At which order in the interaction does each density-matrix bound fail? Diazirine (CH₂N₂), (8e, 8o)

The model geometry is C2v, with these bond lengths in Å: each C–N 1.46; N1–N2 1.22; each C–H 1.09. Angle: H1–C–N1 118°. Dihedral: H1–C–N1–N2 about −104°. H is the Coulomb Hamiltonian of 8 electrons in the 8 active orbitals of a ¹A₁ CASSCF/def2-SVP solution, with 7 inner orbitals (4 a₁, 2 b₁, 1 b₂) kept full. The orbitals listed are the canonical Hartree–Fock orbitals of this H. This finite model is defined by its integrals in double precision, and its lower bounds say nothing about the continuum.

Orbitals (C2v labels; main atomic weights):
1 (a₁): σ(C–N, N–N); N 2p 79%, C 2p 13%
2 (a₁): σ(C–N, N–N); N 2p 80%, C 2p 14%
3 (b₂): mixed; N 2p 96%
4 (b₁): σ(C–N); C 2p 52%, N 2p 47%
5 (a₂): mixed; N 2p 99%
6 (b₁): σ*(C–N); N 2p 54%, C 2p 44%
7 (a₁): σ*(C–N); C 2p 36%, N 2p 25%, C 2s 23%
8 (b₁): σ*(N1–N2); N 2p 64%, N 2s 31%

The determinant Φ with occupations |22220000⟩ lies at −147.7112 hartree. E is H's lowest singlet eigenvalue, in millihartree (mEh) from there, and −E will be called the correlation energy. Now let F be Φ's Fock operator and H(λ) = F + λ(H − F), with integrals again in double precision. E(λ) is its lowest singlet eigenvalue minus ⟨Φ|H(λ)|Φ⟩. How do the lower bounds on E(λ)/λ² depend on λ?

Energy bounds are rounded outwards (lower ones down, upper ones up). The gaps and percentages that follow come from the printed numbers.

⟨H⟩ is linear in the one- and two-electron density matrices (the moments), so its minimum under conditions that every state obeys is a lower bound, here certified in interval arithmetic. The minimizing moments are called the optimum. With annihilators a, occupations n = a†a and their total N, ⟨B†B⟩ ≥ 0 for any linear combination B of monomials aa (D), a†a† (Q) or a†a (G). For aaa (T1) or a†aa (T2), the three-electron terms cancel in ⟨B†B + BB†⟩ ≥ 0. The moments are spin-invariant, and obey the sum rules ⟨X(N − 8)⟩ = ⟨XS_z⟩ = 0 for X = 1 or a†a.

The orbital energies are −1039, −688, −547, −471, 230, 428, 681, 944 mEh. As λ → 0, E/λ² tends to the MP2 energy. In it, moving electrons i,j → a,b gives −c(x² + y² − xy)/Δ, with the repulsion integrals x = (i,a|j,b) and y = (i,b|j,a), the rise Δ in orbital energies, and c = 1, 2 or 4 orderings of the indices. The largest terms are:
3,3 → 5,5: (3,5|3,5) = 187, so −187²/1554 = −22.5
1,3 → 5,8: (1,5|3,8) = −19 and (1,8|3,5) = −125, so −4×(19² + 125² − 19×125)/2760 = −19.7
2,3 → 5,6: (2,5|3,6) = 11 and (2,6|3,5) = 90, so −4×(11² + 90² − 11×90)/1893 = −15.3
2,3 → 5,8: (2,5|3,8) = −9 and (2,8|3,5) = −85, so −4×(9² + 85² − 9×85)/2409 = −10.9
4,4 → 6,6: (4,6|4,6) = 134, so −134²/1798 = −10.0
2,4 → 6,7: (2,6|4,7) = 51 and (2,7|4,6) = 80, so −4×(51² + 80² − 51×80)/2268 = −8.7
1,2 → 6,8: (1,6|2,8) = 8 and (1,8|2,6) = −72, so −4×(8² + 72² + 8×72)/3099 = −7.5
From unrounded integrals, all terms add up to −138.30 (uncertified).

Bounds on E/λ², from above by the numerically exact full-CI state Ψ, with each gap as a share of that correlation energy. Pauli caps each spin orbital at one electron, and – was not solved.
λ | weight of Φ | upper | D+Pauli | DQ | DG | DQG | DQG+T1 | DQG+T1+T2
1/32 | 0.99994 | −138.664 | −36106 (25938%) | −796 (474%) | −149.10 (7.5%) | −144.86 (4.5%) | −139.827 (0.84%) | –
1/16 | 0.99975 | −139.036 | −19324 (13799%) | −801 (476%) | −149.56 (7.6%) | −145.32 (4.5%) | −140.215 (0.85%) | –
1/8 | 0.9990 | −139.8042 | −10853 (7663%) | −811 (480%) | −150.54 (7.7%) | −146.30 (4.6%) | −141.036 (0.88%) | −139.8077 (0.0025%)
1/4 | 0.9959 | −141.4448 | −6533 (4519%) | −831 (488%) | −152.73 (8.0%) | −148.50 (5.0%) | −142.870 (1.0%) | −141.4656 (0.015%)
1/2 | 0.9825 | −145.2539 | −4211 (2799%) | −876 (503%) | −158.19 (8.9%) | −153.89 (5.9%) | −147.43 (1.5%) | −145.3870 (0.092%)
1 | 0.916 | −156.349 | −2793 (1686%) | −995 (536%) | −174.92 (12%) | −170.35 (9.0%) | −161.87 (3.5%) | −157.246 (0.57%)
2 | 0.191 | −239.07 | −1974 (726%) | −1730 (624%) | −272.5 (14%) | −264.8 (11%) | −251.61 (5.2%) | −243.62 (1.9%)
−1/2 | 0.9858 | −133.2383 | −6067 (4453%) | −724 (443%) | −143.81 (7.9%) | −139.55 (4.7%) | −135.183 (1.5%) | −133.3181 (0.060%)
−1 | 0.948 | −129.029 | −3850 (2884%) | −864 (570%) | −142.16 (10%) | −137.81 (6.8%) | −133.43 (3.4%) | −129.483 (0.35%)
seconds at λ = 1 | – | – | 0.06 | 0.09 | 0.2 | 0.2 | 0.4 | 2.6

If a gap in E goes as λᵖ, then doubling λ multiplies the gap in E/λ² by 2ᵖ⁻².
conditions | λ | p
D+Pauli | 1/32 to 1/16 | 2 + log₂(19184.964/35967.336) = 1.1
DQ | 1/32 to 1/16 | 2 + log₂(661.964/657.336) = 2.0
DG | 1/32 to 1/16 | 2 + log₂(10.524/10.436) = 2.0
DQG | 1/32 to 1/16 | 2 + log₂(6.284/6.196) = 2.0
DQG+T1 | 1/32 to 1/16 | 2 + log₂(1.179/1.163) = 2.0
DQG+T1+T2 | 1/8 to 1/4 | 2 + log₂(0.0208/0.0035) = 4.6
To judge by these couplings: D+Pauli fails already at first order; DQ, DG, DQG and DQG+T1 get the second-order (MP2) term wrong; DQG+T1+T2 has an error that falls much faster than λ².

An eigenvalue is the least value of a condition's mean square over B with coefficients of norm 1. These are uncertified, like the moments below (– if above −10⁻⁵).
λ | 1/8 | 1/4 | 1/2 | 1 | 2 | −1/2 | −1
G at the DQ optimum | −0.034 | −0.13 | −0.45 | −1.3 | −3.0 | −0.32 | −1.6
T1 at the DQG optimum | −0.00006 | −0.00028 | −0.0012 | −0.0061 | −0.092 | −0.00097 | −0.0035
T2 at the DQG optimum | −0.00010 | −0.00046 | −0.0020 | −0.011 | −0.14 | −0.0019 | −0.0056

At λ = 1/4, the DQ optimum violates G, for example on orbitals 2 [σ(C–N, N–N)] and 4 [σ(C–N)]. Take B₁ = a†₄↓a₂↓ and B₂ = a†₂↑a₄↑.
rounded mean of | Ψ | DQ
B₁†B₁ = n₂↓(1−n₄↓) = n₂↓ − n₂↓n₄↓ | 0.0008 | −0.0008
B₂†B₂ = (1−n₂↑)n₄↑ = n₄↑ − n₂↑n₄↑ | 0.0009 | −0.0008
B₁†B₂ = a†₂↓a₄↓a†₂↑a₄↑ = a†₂↑a†₂↓a₄↓a₄↑ | 0.0002 | 0.0030
The last column's −0.0008 for B₁ is already impossible, and the cross term makes it worse. For B = B₁ − B₂, ⟨B†B⟩ = −0.0008 − 0.0008 − 2×0.0030 = −0.0076, against 0.0013 in Ψ.

At λ = 1/4, the DQG optimum violates T1, for example on orbitals 3 [mixed], 4 [σ(C–N)] and 5 [mixed]. For B = a₅↑a₄↓a₃↑ (braces are anticommutators), {B†, B} = n₃↑n₄↓n₅↑ + (1−n₃↑)(1−n₄↓)(1−n₅↑) = 1 − n₃↑ − n₄↓ − n₅↑ + n₃↑n₄↓ + n₃↑n₅↑ + n₄↓n₅↑ has the mean 0.00002 in Ψ, but −0.00013 in that optimum.

At λ = 1/4, the DQG optimum violates T2, for example on orbitals 3 [mixed], 4 [σ(C–N)], 5 [mixed] and 7 [σ*(C–N)]. Take B₁ = a†₃↓a₄↑a₃↑ and B₂ = a†₇↓a₅↑a₃↑.
rounded mean of | Ψ | DQG
{B₁†, B₁} = n₃↑(1−n₃↓)n₄↑ + (1−n₃↑)n₃↓(1−n₄↑) = n₃↓ − n₃↑n₃↓ + n₃↑n₄↑ − n₃↓n₄↑ | 0.00071 | 0.00075
{B₂†, B₂} = n₃↑n₅↑(1−n₇↓) + (1−n₃↑)(1−n₅↑)n₇↓ | 0.00002 | −0.00002
{B₁†, B₂} = [n₃↑ + (1−n₃↑)]a†₄↑a†₇↓a₅↑a₃↓ = a†₄↑a†₇↓a₅↑a₃↓ | 0.00002 | 0.00024
The last column's −0.00002 for B₂ is already impossible, and the cross term makes it worse. For B = B₁ − 2B₂, ⟨B†B + BB†⟩ = 0.00075 − 4×0.00002 − 4×0.00024 = −0.00029, against 0.00071 in Ψ.

At λ = 2, the DQ optimum violates G, for example on orbitals 4 [σ(C–N)], 5 [mixed] and 6 [σ*(C–N)]. Take B₁ = a†₄↑a₅↑ and B₂ = a†₆↑a₅↑.
rounded mean of | Ψ | DQ
B₁†B₁ = (1−n₄↑)n₅↑ = n₅↑ − n₄↑n₅↑ | 0.182 | −0.091
B₂†B₂ = n₅↑(1−n₆↑) = n₅↑ − n₅↑n₆↑ | 0.342 | −0.220
B₁†B₂ = −n₅↑a†₆↑a₄↑ | 0.020 | 0.652
The last column's −0.220 for B₂ is already impossible, and the cross term makes it worse. For B = B₁ − B₂, ⟨B†B⟩ = −0.091 − 0.220 − 2×0.652 = −1.615, against 0.484 in Ψ.

At λ = −1, the DG optimum violates Q, for example on orbitals 3, 5 [mixed]. Take B₁ = a†₅↑a†₅↓ and B₂ = a†₃↑a†₃↓.
rounded mean of | Ψ | DG
B₁†B₁ = (1−n₅↑)(1−n₅↓) = 1 − n₅↑ − n₅↓ + n₅↑n₅↓ | 0.9648 | 0.9621
B₂†B₂ = (1−n₃↑)(1−n₃↓) = 1 − n₃↑ − n₃↓ + n₃↑n₃↓ | 0.0107 | 0.0108
B₁†B₂ = a₅↓a₅↑a†₃↑a†₃↓ = a†₃↑a†₃↓a₅↓a₅↑ | 0.1003 | 0.1094
In the last column the cross term's size exceeds the Cauchy–Schwarz limit √(0.9621×0.0108) = 0.1019. For B = B₁ − 8B₂, ⟨B†B⟩ = 0.9621 + 64×0.0108 − 16×0.1094 = −0.0971, against 0.0448 in Ψ.

The DQ gap is 45 times the DG gap with repulsion (λ = 1), and 56 times it with attraction (λ = −1).